Three different atoms in a one-dimensional trap

Atoms A, B and C of masses 6, 2 and 1 move on a continuous line, each in a harmonic trap with ħ = ω = 1. Pairs repel by gδ(x − x′), with g(AB) = 0.5, g(AC) = 3 and g(BC) = 5. E is the third level of even parity of the internal motion, without the centre of mass's ½.

Bounds are rounded outwards (lower ones down, upper ones up). Gaps come from the printed numbers.

In mass-scaled coordinates this is a plane oscillator, where a pair of reduced mass μ makes a δ line of strength γ = g√μ: 0.5√(3/2) = 0.61237 for AB, 3√(6/7) = 2.7775 for AC and 5√(2/3) = 4.0825 for BC. Each ordering fills a wedge of angle φ, with cos²φ = (3/2) × (6/7)/6² = 1/28 (79.11°) for BAC, cos²φ = (3/2) × (2/3)/2² = 1/4 (60.00°) for ABC and cos²φ = (6/7) × (2/3)/1² = 4/7 (40.89°) for ACB. Free levels are 1, 3, 3, 3, 5, 5, 5, 5, …, and hard cores on all three pairs give 3 + 180°/79.11° in BAC, so 3 ≤ E ≤ 5.276.

In the free states with (2, 0), (1, 1) and (0, 2) quanta along and across AB, √π V = 0.61237 × [[1, 0, 0], [0, 0, 0], [0, 0, 1/2]] + 2.7775 × [[0.4662, −0.1172, 0.0517], [−0.1172, 0.1033, 0.2484], [0.0517, 0.2484, 0.9305]] + 4.0825 × [[11/32, 0.0765, 9/32], [0.0765, 9/16, −0.3827], [9/32, −0.3827, 19/32]] ≈ [[3.311, −0.013, 1.292], [−0.013, 2.583, −0.872], [1.292, −0.872, 5.315]], with eigenvalues 2.155, 2.929 and 6.126, so first order estimates 3 + 2.929/√π = 4.653.

Weinstein weakens each line by letting it act on only n Hermite modes. With G their free resolvent, each negative eigenvalue of 1/γ + G(ε) is a level lifted above ε. Take ε = 3.21 and the mode exp(−x²/2), which leaves 2.71 for the motion across. On one line G = Γ(−1.105)/2Γ(−0.605) = −1.2447. Between lines √π G = Σⱼ C(2j, j) 4⁻ʲ cos²ʲφ/(2j + 1 − ε):
AB and AC: −1/2.21 − (1/56)/0.21 + (3/6272)/1.79 + 1.42×10⁻⁵/3.79 + 4.45×10⁻⁷/5.79 + …, so the whole series gives G = −0.3031
AB and BC: −1/2.21 − (1/8)/0.21 + (3/128)/1.79 + (5/1024)/3.79 + 0.00107/5.79 + …, so G = −0.5829
AC and BC: −1/2.21 − (2/7)/0.21 + (6/49)/1.79 + (20/343)/3.79 + (10/343)/5.79 + …, so G = −0.9709.
On AB, AC and BC, 1/γ + G = [[1.6330 − 1.2447, −0.3031, −0.5829], [−0.3031, 0.3600 − 1.2447, −0.9709], [−0.5829, −0.9709, 0.2449 − 1.2447]], with eigenvalues −2.08, −0.021 and 0.603. Of four free levels under 3.21, two can stay, so E ≥ 3.21. At 3.26, [[0.657, −0.288, −0.512], [−0.288, −0.616, −0.816], [−0.512, −0.816, −0.731]] lifts one of four, too few.

Rayleigh–Ritz with polynomials in each wedge's polar coordinates gives upper bounds. Gaps are relative to the shift from 3, about 1.23.
n | trial functions | lower | upper | gap | time
1 | hard cores | 3.21 | 5.28 | 168% | 0.16 s
2 | 19 | 4.08 | 4.40 | 26% | 0.15 s
4 | 61 | 4.2258 | 4.2349 | 0.74% | 0.16 s
8 | 127 | 4.2328 | 4.2349 | 0.17% | 0.23 s
16 | 271 | 4.23422 | 4.23480 | 0.047% | 0.53 s
32 | 433 | 4.23461 | 4.23480 | 0.015% | 1.7 s
So 4.23461 ≤ E ≤ 4.23480. Eight modes give 3.985 without AB (whose trial ⟨V⟩ is 0.172), 3.719 without AC (whose trial ⟨V⟩ is 0.259) and 3.775 without BC (whose trial ⟨V⟩ is 0.193).

The same methods enclose the other low levels of this symmetry.
level | free | bounds (lower at n = 8) | all cores hard
lowest | 1 | [2.3777, 2.3788] | 1 + 180°/79.11° ≈ 3.275 in BAC
second | 3 | [3.461661, 3.461673] | 1 + 180°/60.00° ≈ 4.000 in ABC
fourth | 3 | [4.35412, 4.35508] | 1 + 180°/40.89° ≈ 5.402 in ACB
fifth | 5 | [5.130852, 5.130862] | 1 + 360°/79.11° ≈ 5.551 in BAC
sixth | 5 | [5.433392, 5.433426] | 3 + 180°/60.00° ≈ 6.000 in ABC

Scaling all couplings:
g(AB), g(AC), g(BC) | lower at n = 16 | upper
0.05, 0.3, 0.5 | 3.1673085 | 3.1673115
0.25, 1.5, 2.5 | 3.77674 | 3.77690
1, 6, 10 | 4.59001 | 4.59096
5, 30, 50 | 5.10039 | 5.10085